Ground-state phase diagram of the Ising model on the Shastry–Sutherland lattice

The infinite Shastry–Sutherland lattice has sites (1,−2), (−2,−1), (2,1), (−1,2), repeated with periods (6,0) and (0,6), with metric R² = x² + y². Each site has a spin σ = ±1, and H = Σ J σᵢσⱼ − Σ h σᵢ, counting each pair once, with couplings labelled by symmetry class.

class | R² | example | pairs per site
1 | 8 | (4,−1) to (2,1) | 1/2
2 | 10 | (2,1) to (−1,2) | 2

Bound the ground-state energy per site, E₀, for all real J₁, J₂ and h.

With spatial averages M = ⟨σ⟩ and C = ⟨σᵢσⱼ⟩, the energy per site is E = −hM + (1/2)J₁C₁ + 2J₂C₂. An inequality that holds in every state of a small cluster can be averaged over all the cluster's symmetry images. That makes it a linear constraint on these moments in any configuration, periodic or not. Below, a, b, c, … are the values on a cluster's sites, in order, and brackets give the classes of their pairs. A star marks the image under reversal of all spins.

On the pair a (2,1), b (−1,2) [in class 2], L₁ = ⟨(1−a)(1−b)⟩ = 1 − 2M + C₂ ≥ 0.
On (4,−1), (2,1) [in class 1], L₂ = ⟨(1−a)(1−b)⟩ = 1 − 2M + C₁ ≥ 0.
On the triangle a (2,1), b (−1,2), c (1,4) [bc in class 1; ab, ac in 2], ⟨(b+c−a)²⟩ = 3 + 2C₁ − 4C₂ ≥ 1, as the sum is odd, so L₃ = 1 + C₁ − 2C₂ ≥ 0.
On the sites of L₃, (a+b+c)² ≥ 1 gives L₄ = 1 + C₁ + 2C₂ ≥ 0.

These and their starred images, with the obvious 1 − C₁ ≥ 0, enclose a polytope with 6 vertices, listed here up to reversal. As E is linear, its least value at a vertex bounds E₀ from below.

vertex | k with Lₖ = 0 | M | C₁ | C₂ | E
I | 1, 2, 3 | 1 | 1 | 1 | (J₁ + 4J₂ − 2h)/2
II | 1, 1*, 4 | 0 | 1 | −1 | (J₁ − 4J₂)/2
III | 2, 2*, 3, 4 | 0 | −1 | 0 | −J₁/2
IV | 1, 2, 4 | 1/3 | −1/3 | −1/3 | (−J₁ − 4J₂ − 2h)/6

Periodic structures realize these:
I: σ = +1 everywhere.
II: σ = −1 only where x ≡ 0 mod 2 (4-site cell).
III: σ = −1 only where y ≡ 1 mod 3 (4-site cell).
IV: σ = −1 only where y ≡ 1, 5 mod 9 (12-site cell).

As all 6 are realized, the bound is always exact. A realized vertex is a ground state wherever no adjacent vertex (in brackets) is lower:
I: h ≥ 0 (I*), h ≥ 4J₂ (II), h ≥ J₁ + 2J₂ (III), h ≥ J₁ + 4J₂ (IV).
II: 4J₂ ≥ h (I), 4J₂ + h ≥ 0 (I*), 4J₂ ≥ 2J₁ + h (IV), 4J₂ + h ≥ 2J₁ (IV*).
III: J₁ + 2J₂ ≥ h (I), J₁ + 2J₂ + h ≥ 0 (I*), J₁ ≥ 2J₂ + h (IV), J₁ + h ≥ 2J₂ (IV*).
IV: J₁ + 4J₂ ≥ h (I), 2J₁ + h ≥ 4J₂ (II), 2J₂ + h ≥ J₁ (III).

The last table starts from the box in which each moment has its own range, and admits the Lₖ by cluster size. It counts the region's vertices and those that a structure realizes. The searches whose results were kept took 0.01 s, with candidate clusters and inequalities already listed.

inequalities | vertices | realized | relative volume
none | 8 | 2 | 4.50
up to 2 sites | 5 | 3 | 1.50
up to 3 sites | 6 | 6 | 1.00